Choosing operators to bound an observable: 7 electrons in 6 orbitals of the radical cation of propynal with its C3–O bond stretched to 2.40 Å

C₃H₂O⁺, the radical cation of propynal (SMILES C#CC=O, with its heavy atoms numbered from the left), with its C3–O bond stretched from 1.17 to 2.40 Å. It lies in the xy plane. Bond lengths in Å: C2–C3 1.41. We keep 7 electrons in 6 atom-centred combinations of ROHF/cc-pVDZ orbitals of the doublet, and freeze the other 20. They are 1 = sp(C2→C3), 2 = sp(C3→C2), 3 = sp(C3→O), 4 = p(O→C3), 5 = pz(O), 6 = p(O).

Let a_p and b_p remove an up and a down electron from orbital p, and E_pq = a_p†a_q + b_p†b_q. Then H = Σ h_pq E_pq + ½ Σ (pq|rs) (E_pq E_rs − δ_qr E_ps) is defined by these rounded integrals, with h_pq = h_qp and (pq|rs) = (qp|rs) = (rs|pq). Any others are set to zero. That can drop small repulsion integrals, apart from their mean field, which we add to h. With that and the rounding, this H is only a model of the active space. Energies are in millihartree.
h11 = −2390, h22 = −2757, h33 = −2874, h44 = −3520, h55 = −3548, h66 = −3581, h12 = −558, h13 = −61, h14 = −15, h16 = 5, h23 = −109, h24 = 4, h34 = −26
(11|11) = 856, (11|22) = 546, (11|33) = 361, (11|44) = 182, (11|55) = 161, (11|66) = 162, (22|22) = 847, (22|33) = 570, (22|44) = 224, (22|55) = 202, (22|66) = 202, (33|33) = 670, (33|44) = 287, (33|55) = 261, (33|66) = 261, (44|44) = 743, (44|55) = 704, (44|66) = 716, (55|55) = 826, (55|66) = 756, (66|66) = 855
(12|12) = 15, (13|13) = 12, (23|23) = 46, (24|24) = 2, (34|34) = 5, (45|45) = 39, (46|46) = 40, (56|56) = 42
(11|12) = 20, (11|13) = −52, (11|14) = −6, (11|23) = 16, (11|24) = 8, (11|34) = −3, (22|12) = 16, (22|13) = −5, (22|23) = 25, (22|24) = 12, (22|26) = 3, (22|34) = −12, (33|12) = −14, (33|13) = 29, (33|14) = 2, (33|23) = 15, (33|24) = −2, (33|34) = −2, (44|12) = −5, (44|13) = 13, (44|14) = −3, (44|16) = −3, (44|23) = −5, (44|24) = −2, (44|26) = 3, (44|34) = −15, (55|12) = −4, (55|13) = 13, (55|14) = −3, (55|16) = −3, (55|23) = −4, (55|24) = −2, (55|26) = 3, (55|34) = −16, (66|12) = −4, (66|13) = 13, (66|14) = −3, (66|16) = −4, (66|23) = −4, (66|24) = −2, (66|26) = 4, (66|34) = −17
(12|13) = −5, (12|23) = 4, (13|14) = 2, (13|23) = −5, (23|24) = −3, (23|34) = −3, (23|46) = −2, (36|46) = −2

E₀ is the lowest energy of this finite-basis H for 7 electrons with total spin 1/2. ⟨H⟩ is linear in the moments γ_pq = ⟨E_pq⟩ and Γ(pq|rs) = ⟨E_pq E_rs⟩ − δ_qr γ_ps, the spin-free one- and two-electron reduced density matrices (RDMs). As H is real, we can take the state to be real, with γ_pq = γ_qp and Γ(pq|rs) = Γ(rs|pq) = Γ(qp|sr). Minimizing ⟨H⟩ over all values of the moments that meet a chosen set of necessary conditions is a semidefinite program, and gives a lower bound (the variational 2-RDM method, or bootstrap).

Our operators are the excitations E_pq, the triplet excitations M_pq = √6 b_p†a_q, the singlet pairs S_pq = b_q a_p + b_p a_q, the triplet pairs T_pq = √6 a_q a_p, the hole pairs S† and T†, and c_p = √2 a_p and c†. The square roots only clear fractions. Averaging a state over all directions of its spin leaves γ and Γ unchanged, so we always do so, for trial states too. Then γ and Γ determine the averages of our operators' products. Normal ordering gives
⟨E_pq†E_rs⟩ = δ_pr γ_qs + Γ(qp|rs)
⟨M_pq†M_rs⟩ = 3δ_pr γ_qs − Γ(qp|rs) − 2Γ(qs|rp)
⟨S_pq†S_rs⟩ = Γ(pr|qs) + Γ(ps|qr)
For holes, add 2δ_pq w_rs + 2δ_rs w_pq − δ_ps w_rq − δ_rq w_ps to each Γ(pq|rs), where w = δ − γ.

The N-representability conditions that we impose are:
- Sum rules, two for the number of electrons and one for the total spin: Σ γ_pp = 7, Σ_r Γ(pq|rr) = 6γ_pq and Σ Γ(pq|qp) = −12.
- Box bounds: 0 ≤ γ_pp ≤ 2, 0 ≤ Γ(pp|qq) ≤ 4, and any other γ is within ±1 and Γ within ±2.
- ⟨A†A⟩ ≥ 0 for each single operator A above.
- The square O†O has ⟨O†O⟩ ≥ 0 for every real combination O of the operators in a chosen basis, so that their moment matrix ⟨A†B⟩ is positive semidefinite. It has a block for each type of operator, and the constant 1 counts as type E. Complete blocks give the P (S, T), Q (S†, T†) and G (E, M) conditions.

This H is small enough to diagonalize, so we do that first. To make a trial state, we take the main kets of the exact lowest state, and optimize and round their amplitudes. This trial state, which we don't normalize, gives an upper bound. In its kets, pq creates the singlet pair a_p†b_q† + a_q†b_p†, pp creates a_p†b_p†, and a lone p creates a_p†.
ψ = 50|12 34 55 6⟩ + 45|22 34 55 6⟩ + 43|11 34 55 6⟩ + 24|12 33 55 6⟩ + 22|11 33 55 6⟩ + 19|22 33 55 6⟩ + 14|12 46 55 3⟩ + 13|12 44 55 6⟩ + 13|22 44 55 6⟩ + 13|22 46 55 3⟩ + 12|11 46 55 3⟩ + 10|11 44 55 6⟩ − 9|14 33 55 6⟩ − 6|24 33 55 6⟩ − 3|33 46 55 1⟩ − 2|33 46 55 2⟩ − |12 33 44 6⟩
Its energy is U ≈ −14916.863, and its correlation energy, counted from the determinant of its most occupied natural orbitals, is 101. The orbitals hold 0.98, 1.00, 1.09, 0.92, 2.00 and 1.00 electrons, each rounded separately. By the gap we mean U minus the lower bound, and by a gain or loss a rise or fall of the lower bound. We also solve with complete blocks beforehand, and use that bound and E₀ to judge our progress and decide when to stop.

We want to bound X = γ11 in the lowest state with this number and spin. It is the number of electrons in orbital 1, and is 0.98 in ψ. That lowest state has ⟨H⟩ ≤ U, so we add that to the conditions, and find the least and the greatest X that they allow. We start from 61 operators, add 11 by a greedy search for the energy's bound, and drop 23 that add little to it. That gives this basis:
Block E: all but E15, E25, E26, E31, E35, E41, E42, E45, E46, E51, E52, E53, E54, E56, E61, E65 and E66
Block M: M11, M12, M21, M22, M31, M33, M36, M44, M66
Block S: S11, S12, S22, S33
Block S†: S12†, S22†, S33†, S44†, S55†, S66†
Block c: all but c5
Block c†: all but c5†

We first find the interval that complete blocks allow, so that we can stop if ours gets nearly as narrow. At each step we look for single operators or groups of up to three that would rule out the solution at either end, and shortlist them by cheap estimates that use ψ. We try each candidate by solving for both ends again, and keep the one that narrows the interval most per operator. Those that we show or work through are picked afterwards: the winner, the best for each end and for the energy, and a sample that favours the better ones. We give each with the lowest eigenvalue that its block would have at each end's solution, and with what it would gain for the energy's own lower bound. The ends are rounded outwards, and their rises and falls follow from the rounded ends. Choices are made before rounding, and ties or very near ties are broken arbitrarily. Gains, losses and computed bounds follow from the rounded gaps, so a very small gain or loss shows as zero. Moments, matrix entries, weights and other diagnostics are each rounded from unrounded values, so they can disagree in the last digits, or show as zero when small. Numbers are computed in floating point unless they are called proved. Proved bounds are also rounded outwards, and the proof rounds U up. By the minimizer we mean the optimal moments, taken near their analytic centre if they aren't unique.

Step 1. Now 0.659 ≤ X ≤ 1.328, and the gap is 81.2. We try 25 candidates, and show 8.
The solution with the least X has Γ(13|14) = −2 (0.00 in ψ; coefficient 4 in ⟨H⟩, counting every term with this moment), γ11 = 0.66, γ44 = 1.17, Γ(13|31) = −0.37 and Γ(14|41) = −0.32. For O = E31 + 0.9 E14,
⟨O†O⟩ = [γ11 + Γ(13|31)] + 0.81[γ44 + Γ(14|41)] + 1.8Γ(13|14) = 0.29 + 0.69 − 3.60 = −2.62, against 0.83 in ψ.
add | eigenvalue at the least X | at the greatest | rise of the least X | fall of the greatest | gain for the energy
E31 | −1.8 | −1.7 | 0.028 | 0.027 | 13.5
E41 | −1.9 | −1.7 | 0.028 | 0.022 | 11.8
M13, M41 | −5.1 | −4.9 | 0.022 | 0.023 | 11.0
M55 | −1.6 | −1.0 | 0.000 | 0.000 | 0.0
S26 | −0.77 | −0.57 | 0.003 | 0.003 | 1.7
S11†, S34† | −3.3 | −3.7 | 0.027 | 0.026 | 11.8
T12†, T26† | −0.24 | −0.18 | 0.000 | 0.002 | 0.2
T14†, T34† | −0.028 | −0.20 | 0.000 | 0.002 | 1.4
We keep E31, which moves an electron from sp(C2→C3) to sp(C3→O).

Step 2. Now 0.687 ≤ X ≤ 1.301, and the gap is 67.7. We try 22 candidates, and show 9.
The solution with the least X has Γ(13|41) = −0.77 (−0.33 in ψ; coefficient 4 in ⟨H⟩), γ11 = 0.69 (0.98 in ψ), Γ(13|31) = −0.37 and Γ(14|41) = −0.35. For O = E31 + E41,
⟨O†O⟩ = [γ11 + Γ(13|31)] + [γ11 + Γ(14|41)] + 2Γ(13|41) = 0.32 + 0.34 − 1.54 = −0.88, against 0.33 in ψ.
add | at the least | at the greatest | rise | fall | energy
E41 | −1.1 | −0.62 | 0.021 | 0.013 | 7.8
M26 | −1.9 | −1.3 | 0.006 | 0.004 | 2.2
M32 | −0.66 | −0.57 | 0.006 | 0.003 | 2.3
M34, M41, M42 | −2.5 | −1.9 | 0.017 | 0.009 | 5.6
M41 | −1.4 | −0.62 | 0.006 | 0.004 | 2.3
S16 | −1.2 | −1.0 | 0.005 | 0.004 | 2.1
S34 | −0.71 | −0.61 | 0.010 | 0.005 | 3.7
S34† | −0.70 | −0.68 | 0.016 | 0.016 | 7.6
T12†, T13†, T34† | −0.86 | −0.84 | 0.014 | 0.016 | 6.5
We keep E41, which moves an electron from sp(C2→C3) to p(O→C3).

Step 3. Now 0.708 ≤ X ≤ 1.288, and the gap is 59.9. We try 22 candidates, and show 6.
The solution with the least X has γ44 = 1.16 (0.92 in ψ) and Γ(34|34) = −0.04 (0.13 in ψ; coefficient 5 in ⟨H⟩). For A = S33†, B = S44† and C = S34†,
⟨A†A⟩ = 4 − 4γ33 + 2Γ(33|33) = 0.06
⟨A†B⟩ = 2Γ(34|34) = −0.07, ⟨B†B⟩ = 4 − 4γ44 + 2Γ(44|44) = 0.09
⟨A†C⟩ = −2γ34 + 2Γ(33|34) = −0.49, ⟨B†C⟩ = −2γ34 + 2Γ(34|44) = −0.54, ⟨C†C⟩ = 2 − γ33 − γ44 + Γ(33|44) + Γ(34|43) = 1.08
So O = A + B + 0.7C has ⟨O†O⟩ = −0.90, against 0.037 in ψ.
add | at the least | at the greatest | rise | fall | energy
E26 | −1.0 | −0.72 | 0.011 | 0.009 | 4.1
E61 | −1.0 | −0.54 | 0.009 | 0.006 | 3.4
M16 | −1.0 | −0.61 | 0.007 | 0.006 | 2.7
M43, M46 | −1.3 | −1.2 | 0.004 | 0.002 | 1.2
M61, M62 | −2.1 | −1.3 | 0.009 | 0.005 | 2.8
S34† | −0.55 | −0.49 | 0.013 | 0.014 | 6.3
We keep S34†, which puts a singlet pair into sp(C3→O) and p(O→C3).

Step 4. Now 0.721 ≤ X ≤ 1.274, and the gap is 53.6. We try 24 candidates, and show 5.
The solution with the greatest X has Γ(22|26) = −0.46 (0.00 in ψ; coefficient 6 in ⟨H⟩) and γ22 = 0.75 (1.00 in ψ). For A = E22, B = E21 and C = E26,
⟨A†A⟩ = γ22 + Γ(22|22) = 0.97
⟨A†B⟩ = γ12 + Γ(12|22) = 1.26, ⟨B†B⟩ = γ11 + Γ(12|21) = 1.78
⟨A†C⟩ = γ26 + Γ(22|26) = −0.59, ⟨B†C⟩ = γ16 + Γ(12|26) = 0.28, ⟨C†C⟩ = γ66 + Γ(26|62) = 0.72
So O = A − 0.7B + 0.7C has ⟨O†O⟩ = −0.67, against 0.37 in ψ.
add | at the least | at the greatest | rise | fall | energy
E26 | −1.0 | −0.78 | 0.014 | 0.011 | 4.5
E42 | −0.50 | −0.61 | 0.013 | 0.012 | 5.3
M43 | −1.3 | −0.85 | 0.011 | 0.012 | 4.1
S26 | −0.88 | −0.68 | 0.006 | 0.005 | 2.2
S14† | −0.34 | −0.37 | 0.002 | 0.005 | 1.3
We keep E26, which moves an electron from p(O) to sp(C3→C2).

Step 5. Now 0.735 ≤ X ≤ 1.263, and the gap is 49.1. We try 25 candidates, and show 4.
The solution with the greatest X has Γ(12|24) = −0.37 (−0.01 in ψ; coefficient 0 in ⟨H⟩), γ22 = 0.76 (1.00 in ψ), γ11 = 1.26, γ12 = 0.94, Γ(11|11) = 0.72, Γ(11|12) = 0.61, Γ(11|24) = 0.07, Γ(12|21) = 0.51 and Γ(24|42) = −0.46. For O = E12 + 0.9 E42 − 0.7 E11,
⟨O†O⟩ = [γ22 + Γ(12|21)] + 0.81[γ22 + Γ(24|42)] + 0.49[γ11 + Γ(11|11)] + 1.8Γ(12|24) − 1.4[γ12 + Γ(11|12)] − 1.26Γ(11|24) = 1.27 + 0.24 + 0.97 − 0.67 − 2.17 − 0.09 = −0.45, against 0.64 in ψ.
add | at the least | at the greatest | rise | fall | energy
E42 | −0.49 | −0.62 | 0.014 | 0.012 | 5.6
M34 | −0.51 | −0.54 | 0.011 | 0.012 | 4.4
M43 | −0.80 | −0.86 | 0.010 | 0.011 | 3.9
S13†, S24† | −0.57 | −0.66 | 0.010 | 0.011 | 3.9
We keep E42, which moves an electron from sp(C3→C2) to p(O→C3).

Step 6. Now 0.749 ≤ X ≤ 1.251, and the gap is 43.5. We try 25 candidates, and show 8.
The solution with the greatest X has γ66 = 1.103 (1.00 in ψ), Γ(26|36) = 0.154 (0.00 in ψ; coefficient 0 in ⟨H⟩), γ22 = 0.77, γ33 = 1.23, Γ(22|33) = 0.91, Γ(23|32) = −0.47 and Γ(66|66) = 0.209. For O = S66† − 0.5 S23†,
⟨O†O⟩ = [4 − 4γ66 + 2Γ(66|66)] + 0.25[2 − γ22 − γ33 + Γ(22|33) + Γ(23|32)] − 2Γ(26|36) = 0.01 + 0.11 − 0.31 = −0.19, against 0.11 in ψ.
add | at the least | at the greatest | rise | fall | energy
E61 | −0.63 | −0.41 | 0.007 | 0.006 | 2.4
M26 | −0.31 | −0.23 | 0.001 | 0.001 | 0.3
M41 | −0.62 | −0.052 | 0.001 | 0.001 | 0.3
M43 | −0.89 | −0.95 | 0.014 | 0.012 | 4.8
S13† | −0.089 | −0.16 | 0.000 | 0.001 | 0.1
S23† | −0.20 | −0.20 | 0.002 | 0.003 | 0.4
S24† | −0.13 | −0.065 | 0.002 | 0.001 | 0.4
T12†, T13† | 0.017 | −0.011 | 0.000 | 0.001 | 0.0
We keep M43, which moves an electron from sp(C3→O) to p(O→C3) and flips its spin.

Step 7. Now 0.763 ≤ X ≤ 1.239, and the gap is 38.7. We try 27 candidates, and show 8.
The solution with the least X has Γ(16|63) = −0.32 (−0.07 in ψ; coefficient 0 in ⟨H⟩) and Γ(26|63) = 0.19 (−0.07 in ψ; coefficient 0 in ⟨H⟩). For A = E61, B = E62 and C = E63,
⟨A†A⟩ = γ11 + Γ(16|61) = 0.39
⟨A†B⟩ = γ12 + Γ(16|62) = 0.47, ⟨B†B⟩ = γ22 + Γ(26|62) = 0.58
⟨A†C⟩ = γ13 + Γ(16|63) = −0.25, ⟨B†C⟩ = γ23 + Γ(26|63) = 0.30, ⟨C†C⟩ = γ33 + Γ(36|63) = 0.65
So O = A − 0.9B + 0.6C has ⟨O†O⟩ = −0.38, against 0.37 in ψ.
add | at the least | at the greatest | rise | fall | energy
E61 | −0.56 | −0.35 | 0.007 | 0.006 | 2.1
M16 | −0.20 | −0.17 | 0.002 | 0.004 | 0.9
M23 | −0.0036 | −0.032 | 0.001 | 0.002 | 0.3
M32 | −0.38 | −0.35 | 0.005 | 0.004 | 0.9
M34 | −0.12 | −0.20 | 0.005 | 0.006 | 1.7
S26 | −0.041 | −0.0037 | 0.001 | 0.000 | 0.1
S23† | −0.12 | −0.18 | 0.001 | 0.004 | 0.6
S46† | −0.28 | −0.38 | 0.001 | 0.001 | 0.4
We keep E61, which moves an electron from sp(C2→C3) to p(O).

Step 8. Now 0.770 ≤ X ≤ 1.233, and the gap is 36.6. We try 22 candidates, and show 9.
The solution with the greatest X has Γ(33|44) = 1.32 (0.86 in ψ) and Γ(33|33) = 0.52 (0.26 in ψ). For A = M43, B = M33, C = M44 and D = M24,
⟨A†A⟩ = 3γ33 − 2Γ(33|44) − Γ(34|43) = 1.095
⟨A†B⟩ = −3Γ(33|34) = −1.416, ⟨B†B⟩ = 3γ33 − 3Γ(33|33) = 2.169
⟨A†C⟩ = 3γ34 − 3Γ(34|44) = 0.364, ⟨B†C⟩ = −Γ(33|44) − 2Γ(34|43) = −1.322, ⟨C†C⟩ = 3γ44 − 3Γ(44|44) = 2.32
⟨A†D⟩ = −3Γ(24|34) = −0.225, ⟨B†D⟩ = −2Γ(23|34) − Γ(24|33) = −0.17, ⟨C†D⟩ = −3Γ(24|44) = 0.16, ⟨D†D⟩ = 3γ44 − 2Γ(22|44) − Γ(24|42) = 2.11
So O = A + 0.8B + 0.3C + 0.15D has ⟨O†O⟩ = −0.036, against 0.37 in ψ.
add | at the least | at the greatest | rise | fall | energy
E46 | −0.43 | −0.45 | 0.005 | 0.004 | 1.5
M15, M25 | −0.91 | −1.0 | 0.000 | 0.000 | 0.0
M24 | −0.036 | −0.051 | 0.003 | 0.004 | 1.2
M55 | −1.7 | −1.6 | 0.003 | 0.007 | 1.8
S23 | −0.0070 | −0.000058 | 0.001 | 0.000 | 0.1
S34, S44 | −0.19 | −0.26 | 0.007 | 0.010 | 2.6
S34, S44, S46 | −0.21 | −0.29 | 0.007 | 0.010 | 2.8
S24† | −0.058 | −0.076 | 0.001 | 0.002 | 0.4
S46† | −0.28 | −0.39 | 0.001 | 0.001 | 0.3
We keep M55, which flips the spin in pz(O).

Step 9. Now 0.773 ≤ X ≤ 1.226, and the gap is 34.8. We try 26 candidates, and show 5.
The solution with the greatest X has Γ(33|44) = 1.27 (0.86 in ψ) and Γ(34|44) = 0.45 (0.23 in ψ; coefficient −30 in ⟨H⟩). For A = M34, B = M44 and C = M55,
⟨A†A⟩ = 3γ44 − 2Γ(33|44) − Γ(34|43) = 0.92
⟨A†B⟩ = −3Γ(34|44) = −1.34, ⟨B†B⟩ = 3γ44 − 3Γ(44|44) = 2.33
⟨A†C⟩ = −Γ(34|55) − 2Γ(35|54) = 1.17, ⟨B†C⟩ = −Γ(44|55) − 2Γ(45|54) = 0.51, ⟨C†C⟩ = 3γ55 − 3Γ(55|55) = 1.98
So O = A + 0.6B − 0.6C has ⟨O†O⟩ = −0.91, against 0.41 in ψ.
add | at the least | at the greatest | rise | fall | energy
M24 | −0.073 | −0.068 | 0.003 | 0.005 | 1.2
M34 | −0.62 | −1.0 | 0.010 | 0.019 | 4.0
M53, M54 | −0.48 | −0.41 | 0.003 | 0.003 | 0.7
S23 | −0.0069 | −0.00011 | 0.001 | 0.000 | 0.1
S23† | −0.10 | −0.12 | 0.001 | 0.005 | 0.5
We keep M34, which moves an electron from p(O→C3) to sp(C3→O) and flips its spin.

Step 10. Now 0.783 ≤ X ≤ 1.207, and the gap is 30.8. We try 24 candidates, and show 5.
The solution with the greatest X has Γ(23|46) = 0.30 (0.00 in ψ; coefficient −4 in ⟨H⟩) and Γ(13|46) = −0.22 (0.00 in ψ; coefficient 0 in ⟨H⟩). For A = E46, B = E32 and C = E31,
⟨A†A⟩ = γ66 + Γ(46|64) = 0.02
⟨A†B⟩ = Γ(23|46) = 0.30, ⟨B†B⟩ = γ22 + Γ(23|32) = 0.35
⟨A†C⟩ = Γ(13|46) = −0.22, ⟨B†C⟩ = γ12 + Γ(13|32) = 0.40, ⟨C†C⟩ = γ11 + Γ(13|31) = 0.51
So O = A − 0.8B + 0.6C has ⟨O†O⟩ = −0.70, against 0.24 in ψ.
add | at the least | at the greatest | rise | fall | energy
E46 | −0.58 | −0.63 | 0.009 | 0.008 | 2.4
M61 | −0.17 | −0.090 | 0.002 | 0.001 | 0.4
M64 | −0.21 | −0.36 | 0.001 | 0.002 | 0.3
S23† | −0.12 | −0.22 | 0.001 | 0.005 | 0.5
T12†, T13† | 0.016 | −0.010 | 0.000 | 0.001 | 0.0
We keep E46, which moves an electron from p(O) to p(O→C3).

Step 11. Now 0.792 ≤ X ≤ 1.199, and the gap is 28.35. We try 28 candidates, and show 8.
The solution with the greatest X has γ22 = 0.82 (1.00 in ψ) and Γ(11|33) = 1.39 (1.09 in ψ). For A = M32, B = M31, C = M36 and D = M43,
⟨A†A⟩ = 3γ22 − 2Γ(22|33) − Γ(23|32) = 1.106
⟨A†B⟩ = 3γ12 − 2Γ(12|33) − Γ(13|32) = 1.152, ⟨B†B⟩ = 3γ11 − 2Γ(11|33) − Γ(13|31) = 1.51
⟨A†C⟩ = 3γ26 − Γ(23|36) − 2Γ(26|33) = −0.209, ⟨B†C⟩ = 3γ16 − Γ(13|36) − 2Γ(16|33) = 0.18, ⟨C†C⟩ = 3γ66 − 2Γ(33|66) − Γ(36|63) = 0.80
⟨A†D⟩ = −3Γ(23|43) = −0.340, ⟨B†D⟩ = −3Γ(13|43) = 0.06, ⟨C†D⟩ = −3Γ(34|36) = 0.03, ⟨D†D⟩ = 3γ33 − 2Γ(33|44) − Γ(34|43) = 0.82
So O = A − 0.8B + 0.4C + 0.4D has ⟨O†O⟩ = −0.095, against 0.36 in ψ.
add | at the least | at the greatest | rise | fall | energy
M14 | −0.026 | −0.069 | 0.003 | 0.002 | 0.88
M32 | −0.27 | −0.17 | 0.003 | 0.003 | 0.69
M41, M42 | −0.30 | −0.62 | 0.003 | 0.008 | 1.26
M63 | −0.030 | −0.41 | 0.000 | 0.001 | 0.19
S34 | −0.021 | −0.062 | 0.001 | 0.004 | 0.70
S23† | −0.12 | −0.24 | 0.000 | 0.005 | 0.50
S35†, S45† | −0.15 | −0.24 | 0.004 | 0.007 | 1.79
S46† | −0.10 | −0.14 | 0.000 | 0.001 | 0.20
We keep M32, which moves an electron from sp(C3→C2) to sp(C3→O) and flips its spin.

Step 12. Now 0.795 ≤ X ≤ 1.196, and the gap is 27.66. We try 27 candidates, and show 7.
The solution with the greatest X has γ44 = 1.22 (0.92 in ψ). For A = S44†, B = S23† and C = S34†,
⟨A†A⟩ = 4 − 4γ44 + 2Γ(44|44) = 0.13
⟨A†B⟩ = 2Γ(24|34) = 0.23, ⟨B†B⟩ = 2 − γ22 − γ33 + Γ(22|33) + Γ(23|32) = 0.46
⟨A†C⟩ = −2γ34 + 2Γ(34|44) = −0.36, ⟨B†C⟩ = −γ24 + Γ(23|34) + Γ(24|33) = 0.14, ⟨C†C⟩ = 2 − γ33 − γ44 + Γ(33|44) + Γ(34|43) = 1.01
So O = A − 0.5B + 0.4C has ⟨O†O⟩ = −0.17, against 0.15 in ψ.
add | at the least | at the greatest | rise | fall | energy
M14 | −0.024 | −0.092 | 0.002 | 0.002 | 0.83
M24 | −0.029 | −0.070 | 0.002 | 0.003 | 0.72
M63 | −0.029 | −0.43 | 0.000 | 0.001 | 0.17
M64 | −0.026 | −0.15 | 0.001 | 0.001 | 0.14
S15†, S25†, S35† | −0.20 | −0.059 | 0.002 | 0.001 | 0.18
S23† | −0.068 | −0.18 | 0.001 | 0.005 | 0.41
S35†, S56† | −0.070 | −0.18 | 0.000 | 0.001 | 0.12
We keep S23†, which puts a singlet pair into sp(C3→C2) and sp(C3→O).

Step 13. Now 0.796 ≤ X ≤ 1.191, and the gap is 27.25. We try 27 candidates, and show 9.
The solution with the greatest X has Γ(34|55) = 0.72 (1.32 in ψ; coefficient −32 in ⟨H⟩) and γ44 = 1.20 (0.92 in ψ). For A = S45† and B = S35†,
⟨A†A⟩ = 2 − γ44 − γ55 + Γ(44|55) + Γ(45|54) = 0
⟨A†B⟩ = −γ34 + Γ(34|55) + Γ(35|54) = −0.49, ⟨B†B⟩ = 2 − γ33 − γ55 + Γ(33|55) + Γ(35|53) = 0.78
So O = A + 0.5B has ⟨O†O⟩ = −0.30, against 0 in ψ.
add | at the least | at the greatest | rise | fall | energy
M13 | −0.057 | −0.090 | 0.002 | 0.001 | 0.52
M13, M23 | −0.54 | −0.36 | 0.003 | 0.003 | 0.82
S35†, S45† | −0.15 | −0.23 | 0.004 | 0.006 | 1.55
M14 | −0.033 | −0.14 | 0.002 | 0.003 | 0.88
M23 | −0.072 | −0.020 | 0.002 | 0.001 | 0.31
M42 | −0.12 | −0.077 | 0.000 | 0.001 | 0.23
S13† | −0.13 | −0.28 | 0.001 | 0.003 | 0.69
T15†, T25† | −0.14 | 0 | 0.000 | 0.000 | 0.03
T34†, T36† | −0.0060 | −0.27 | 0.000 | 0.001 | 0.08
We keep S35† and S45†.

Step 14. Now 0.800 ≤ X ≤ 1.185, and the gap is 25.70. We try 27 candidates, and show 7.
The solution with the greatest X has γ66 = 1.21 (1.00 in ψ) and Γ(46|64) = −1.04 (−0.78 in ψ; coefficient 40 in ⟨H⟩). For A = S46† and B = S36†,
⟨A†A⟩ = 2 − γ44 − γ66 + Γ(44|66) + Γ(46|64) = 0
⟨A†B⟩ = −γ34 + Γ(34|66) + Γ(36|64) = −0.54, ⟨B†B⟩ = 2 − γ33 − γ66 + Γ(33|66) + Γ(36|63) = 0.92
So O = A + 0.5B has ⟨O†O⟩ = −0.31, against 0.065 in ψ.
add | at the least | at the greatest | rise | fall | energy
M42 | −0.28 | −0.11 | 0.000 | 0.002 | 0.34
M46 | −0.0078 | −0.14 | 0.000 | 0.001 | 0.11
S24† | −0.075 | −0.050 | 0.002 | 0.002 | 0.48
S25† | −0.31 | −0.049 | 0.001 | 0.000 | 0.01
S36†, S46† | −0.32 | −0.37 | 0.015 | 0.014 | 3.92
S56† | −0.026 | −0.11 | 0.000 | 0.001 | 0.03
T15†, T25†, T35† | −0.62 | −0.24 | 0.003 | 0.001 | 0.36
We keep S36† and S46†.

Step 15. Now 0.815 ≤ X ≤ 1.171, and the gap is 21.78. We try 25 candidates, and show 11.
The solution with the least X has Γ(25|53) = −0.65 (−0.07 in ψ; coefficient 0 in ⟨H⟩) and γ55 = 1.70 (2.00 in ψ). For A = M32, B = M55 and C = M42,
⟨A†A⟩ = 3γ22 − 2Γ(22|33) − Γ(23|32) = 1.56
⟨A†B⟩ = −Γ(23|55) − 2Γ(25|53) = 1.10, ⟨B†B⟩ = 3γ55 − 3Γ(55|55) = 0.89
⟨A†C⟩ = −2Γ(22|34) − Γ(23|42) = −1.01, ⟨B†C⟩ = −Γ(24|55) − 2Γ(25|54) = 0.12, ⟨C†C⟩ = 3γ22 − 2Γ(22|44) − Γ(24|42) = 1.52
So O = A − B + 0.6C has ⟨O†O⟩ = −0.56, against 0.78 in ψ.
add | at the least | at the greatest | rise | fall | energy
E15, E25, E35 | −0.39 | −0.30 | 0.002 | 0.002 | 0.49
M13 | −0.27 | −0.18 | 0.002 | 0.001 | 0.39
M13, M23 | −1.2 | −0.94 | 0.004 | 0.005 | 1.01
M14 | −0.020 | −0.076 | 0.001 | 0.002 | 0.48
M23 | −0.46 | −0.042 | 0.002 | 0.001 | 0.43
M42 | −0.31 | −0.12 | 0.000 | 0.002 | 0.28
S14 | −0.0034 | −0.0046 | 0.000 | 0.001 | 0.09
S34 | −0.011 | −0.033 | 0.000 | 0.002 | 0.40
S24† | −0.079 | −0.052 | 0.002 | 0.003 | 0.60
S13† | −0.10 | −0.23 | 0.001 | 0.004 | 0.58
T15†, T25†, T35† | −0.65 | −0.47 | 0.003 | 0.002 | 0.53
We keep S24†, which puts a singlet pair into sp(C3→C2) and p(O→C3).

We have added 17 operators. We stop here to keep the program small. A greedy search for the energy's bound, in which we allow larger groups, would have added E26, E31, E41, E42, E46, E61, M24, M34, M42, M43, M55, S24†, S34†, S35†, S36†, S45† and S46† instead.
basis | least X | greatest X | energy's gap
chosen for X | 0.81 | 1.17 | 21.18
chosen for the energy | 0.81 | 1.18 | 20.84
complete | 0.84 | 1.13 | 14.14

For a proof, we bound H + fX from below with our basis, where 1/|f| is about the multiplier of the energy condition at each end. The certificates, rounded to rational numbers and verified in exact arithmetic, prove that in every state with this number and spin:
⟨H⟩ + 240X ≥ −14720.6, so ⟨H⟩ ≤ −14916.8 gives X ≥ 0.81.
⟨H⟩ − 240X ≥ −15197.1, so ⟨H⟩ ≤ −14916.8 gives X ≤ 1.17.
So we have proved 0.81 ≤ X ≤ 1.17 in the lowest state of this H with this number and spin. The exact state from our earlier diagonalization has X ≈ 0.98.